Proving the ground-state spin of a ligand-bridged ring of four spin-1/2 ions, with a hole as the hopping varies

The cluster has eight orbitals and 11 electrons, with model parameters in eV:
- ions A, B, C and D: orbital d₁ at ε = 2; U = 3
- ligands L, M, P and Q: orbital p at ε = 0; no interaction
Each atom has Σ εᵢnᵢ + U Σ nᵢ↑nᵢ↓. The hopping −t Σσ (c†ᵢσ cⱼσ + h.c.) has t = 1.5 for A(d₁)–L(p), B(d₁)–L(p), B(d₁)–M(p), C(d₁)–M(p), C(d₁)–P(p), D(d₁)–P(p), D(d₁)–Q(p) and A(d₁)–Q(p).

Let H(λ) be this Hamiltonian with every hopping multiplied by λ. E(S) is the finite model's lowest energy with 11 electrons and total spin S. Which spin is lowest at each point of 0.4 ≤ λ ≤ 0.8?

Lower bounds are rounded down, intervals where the spin is proved are rounded inwards, and those that contain a crossing outwards. Percentages come from the printed intervals.

Values on a grid prove nothing in between, but each E is a minimum of functions linear in λ, and so is concave. It therefore lies above the chord through any two lower bounds, between their points, and below the straight line ⟨H(λ)⟩ of any one trial state, whose slope is that state's hopping energy per unit λ. The lower bounds below come from verified Cholesky factorizations (the numbers of multiplets are 1008 for S = 1/2 and 504 for S = 3/2; 3.1 s in all), and the lines from the lowest state at each point, rounded upwards.

λ | E(1/2) ≥ | line above E(1/2) | E(3/2) ≥ | line above E(3/2) | other spins ≥
0.4 | 4.7720 | 6.9396 − 5.4187λ | 4.7596 | 6.9047 − 5.3623λ | 7.4467
0.45 | 4.4903 | 7.1201 − 5.8437λ | 4.4821 | 7.0613 − 5.7311λ | 7.3066
0.5 | 4.1881 | 7.3083 − 6.2403λ | 4.1872 | 7.2182 − 6.0618λ | 7.1531
0.51 | 4.1253 | 7.3469 − 6.3166λ | 4.1262 | 7.2495 − 6.1239λ | 7.1208
0.54 | 3.9324 | 7.4644 − 6.5405λ | 3.9398 | 7.3434 − 6.3027λ | 7.0211
0.6 | 3.5271 | 7.7071 − 6.9665λ | 3.5516 | 7.5298 − 6.6301λ | 6.8087
0.8 | 2.0052 | 8.5723 − 8.2087λ | 2.1342 | 8.1284 − 7.4926λ | 5.9912

The lines above E(1/2) from λ = 0.6 and 0.8 meet at λ ≈ 0.6965, at a height of 2.8549. The nearest rival chord, under E(3/2), is at 2.8677 there and clears both ends too, so S = 1/2 on that whole interval. Between λ = 0.54 and 0.51, the chord under E(3/2) minus the line 7.4644 − 6.5405λ above E(1/2) goes from 0.00727 to −0.002545, which gives S = 1/2 from 0.54 down to 0.518. The points were chosen one at a time, each near the middle of a long stretch that was still open. Using every interval's chords and the lines from its two ends, they decide this much:

point added | proved | share of the range left open
0.4 and 0.8 | S = 3/2 on (0.4, 0.407); S = 1/2 on (0.722, 0.8) | 79%
0.5 | S = 3/2 on (0.4, 0.425) and (0.497, 0.5); S = 1/2 on (0.706, 0.8) | 70%
0.6 | S = 3/2 on (0.4, 0.425) and (0.497, 0.501); S = 1/2 on (0.561, 0.8) | 33%
0.45 | S = 3/2 on (0.4, 0.501); S = 1/2 on (0.561, 0.8) | 15%
0.54 | S = 3/2 on (0.4, 0.502); S = 1/2 on (0.518, 0.8) | 4.0%
0.51 | S = 3/2 on (0.4, 0.5036); S = 1/2 on (0.5065, 0.8) | 0.73%

The quartet and the doublet cross somewhere in 0.5036 ≤ λ ≤ 0.5065. At λ = 0.51 their lines' slopes are −6.1239 and −6.3166, so raising λ favours the doublet.